Ground-state bootstrap of coupled anharmonic modes

On the whole of ℝ², with ħ = 1, H = ½(p_x² + p_y²) + V and
  V = 0.1x⁴ + y² + y⁴ + 0.25x²y².
Bound the ground energy E₀ on both sides.

Bounds, including derived ones, are rounded outwards (lower ones down, upper ones up). Widths and growth factors come from the printed numbers, and keep two significant digits.

The ground state is invariant under y → −y and x → −x. The partial derivatives of V are
  V_x = 0.4x³ + 0.5xy²
  V_y = 0.5x²y + 4y³ + 2y
Stationarity, ⟨[H, O]⟩ = 0, gives
  O = xp_x: ⟨p_x²⟩ = 0.4⟨x⁴⟩ + 0.5⟨x²y²⟩
  O = yp_y: ⟨p_y²⟩ = 0.5⟨x²y²⟩ + 4⟨y⁴⟩ + 2⟨y²⟩
So E₀ = ⟨ε⟩, with ε = 0.3x⁴ + 0.75x²y² + 3y⁴ + 2y².

Every state has ⟨O†O⟩ ≥ 0, and the ground state also has ⟨O†[H, O]⟩ ≥ 0, as O cannot lower its energy. For O = ∂_x + W, with a polynomial W, these are ⟨P⟩ ≥ 0 and ⟨N⟩ ≥ 0, where
  P = xV_x + W² − W_x, N = ½V_xx − 2WV_x + 0.5|∇W|², and likewise in the other variables.

From below:
  O = ∂_x + 0.7x: P₁ = 0.4x⁴ + 0.5x²y² + 0.49x² − 0.7
  O = ∂_y + 1.9y: P₂ = 0.5x²y² + 4y⁴ + 5.61y² − 1.9
  ε − 0.5P₁ − 0.5P₂ = 0.1x⁴ + 0.25x²y² + y⁴ − 0.245x² − 0.805y² + 1.3
This equals 1.07 + vᵀGv, where the positive pivots of G's Gaussian elimination show that it is a sum of squares:
  v = (y², x², 1), G = [1, 0.125, −0.4025; 0.125, 0.1, −0.1225; −0.4025, −0.1225, 0.23], pivots ≈ 1.0, 0.084, 0.0062
Hence E₀ ≥ 1.07.

From above:
  O = ∂_x + 1.2x: N₃ = −0.96x⁴ − 1.2x²y² + 0.6x² + 0.25y² + 0.72
  O = ∂_y + 2.5y: N₄ = −2.5x²y² − 20y⁴ + 0.25x² − 4y² + 4.125
  −ε − 0.4N₃ − 0.2N₄ = 0.084x⁴ + 0.23x²y² + y⁴ − 0.29x² − 1.3y² − 1.113
This equals −1.62 + vᵀGv:
  v = (y², x², 1), G = [1, 0.115, −0.65; 0.115, 0.084, −0.145; −0.65, −0.145, 0.507], pivots ≈ 1.0, 0.071, 0.015
Hence E₀ ≤ 1.62.

From below:
  O = ∂_x + 0.58x + 0.14x³ + 0.12xy²: P₅ = 0.0196x⁶ + 0.0336x⁴y² + 0.0144x²y⁴ + 0.5624x⁴ + 0.6392x²y² − 0.0836x² − 0.12y² − 0.58
  O = ∂_x + 0.59x + 0.14x³ + 0.08xy²: N₆ = −0.112x⁶ − 0.204x⁴y² − 0.08x²y⁴ − 0.3838x⁴ − 0.5436x²y² + 0.0032y⁴ + 0.8478x² + 0.2972y² + 0.17405
  O = ∂_y + 1.7y + 0.1x²y + 0.59y³: P₇ = 0.01x⁴y² + 0.118x²y⁴ + 0.3481y⁶ + 0.84x²y² + 6.006y⁴ − 0.1x² + 3.12y² − 1.7
  O = ∂_y + 1.7y + 0.12x²y + 0.58y³: N₈ = −0.12x⁴y² − 1.54x²y⁴ − 4.64y⁶ + 0.0072x⁴ − 1.9424x²y² − 14.4062y⁴ + 0.454x² + 2.158y² + 2.445
  ε − 0.605P₅ − 0.106N₆ − 0.618P₇ − 0.0487N₈ = 0.000014x⁶ + 0.00096x⁴y² + 0.001842x²y⁴ + 0.0108422y⁶ + 0.00008016x⁴ − 0.00361952x²y² − 0.01046526y⁴ + 0.0004014x² + 0.0078422y² + 1.2639792
This equals 1.2639792 + Σ vᵀGv:
  v = (x³, x), G = [0.000014, 0.00004008; 0.00004008, 0.0004014], pivots ≈ 1.4×10⁻⁵, 2.9×10⁻⁴
  v = (y³, x²y, y), G = [0.0108422, 0.000921, −0.00523263; 0.000921, 0.00096, −0.00180976; −0.00523263, −0.00180976, 0.0078422], pivots ≈ 0.011, 8.8×10⁻⁴, 0.0032
Hence E₀ ≥ 1.2639792.

Give weight 1 to x and y and weight 2 to each momentum. Both conditions, for all O up to a total weight, and stationarity, for products of two such O, form a semidefinite program in the moments. Its least and greatest ⟨H⟩ bound E₀, and its duals are checked exactly. The width between the bounds is relative to the zero-point energy, E₀ − min V ≈ 1.27.

constraints | free moments | lower | upper | width | seconds
⟨V⟩ with position moments only | 5 | 0 | none | — | 0.04
weight 2, without ⟨O†[H, O]⟩ ≥ 0 | 5 | 1.07 | none | — | 0.04
weight 2 (8 operators) | 5 | 1.07 | 1.57 | 0.39 | 0.06
weight 3 (16 operators) | 10 | 1.2691 | 1.288 | 0.015 | 0.08
weight 4 (30 operators) | 16 | 1.2704398 | 1.27066 | 1.7×10⁻⁴ | 0.1
weight 5 (50 operators) | 25 | 1.27044550 | 1.27044570 | 1.6×10⁻⁷ | 0.3

Trial states give E₀ ≤ 1.27094 (Hartree product) and E₀ ≤ 1.27044552 (44 oscillator states a variable). The bootstrap's upper bound passes the first at weight 4.

With constraints left out at weight 4, each bound's distance from the opposite end of the best interval, [1.27044550, 1.27044552], grows by the factor in brackets:

restriction | lower | upper
no product of two momenta | 1.270402 (×7.6) | 1.27067 (×1.0)
no O above weight 2 mixes variables | 1.2692 (×220) | 1.2741 (×17)
⟨O†[H, O]⟩ ≥ 0 only to weight 3, stationarity kept | 1.2691 (×240) | 1.288 (×82)
no O of weight 4 acts on x | 1.26972 (×130) | 1.2803 (×46)
no O of weight 4 acts on y | 1.26980 (×110) | 1.281 (×49)

The same constraints bound other means. The further columns are uncertified.

mean of | certified at weight 4 | a loose optimum at weight 2, without ⟨O†[H, O]⟩ ≥ 0 | Hartree product state
x² | [0.5823, 0.5836] | 0.7563 | 0.58
y² | [0.22792, 0.22808] | 0.27 | 0.23
x²y² | [0.12888, 0.12939] | 0.20 | 0.13
x⁴ | [0.9293, 0.9304] | 0.5720 | 0.93
p_x² | [0.43638, 0.43662] | 0.33 | 0.44

The loose optimum has ⟨x⁴⟩/⟨x²⟩² = 1.00, as if |x| took a single value, while the true ratio is in [2.728, 2.744]. The covariance of x² and y² is in [−0.00423, −0.00332], so they are anticorrelated. O = x − 0.04x³ − 0.01xy² has zero mean, ⟨O[H, O]⟩ ≤ 0.4348 and ⟨O²⟩ ≥ 0.5091, so E₁ − E₀ ≤ 0.855 (diagonalization gives 0.851).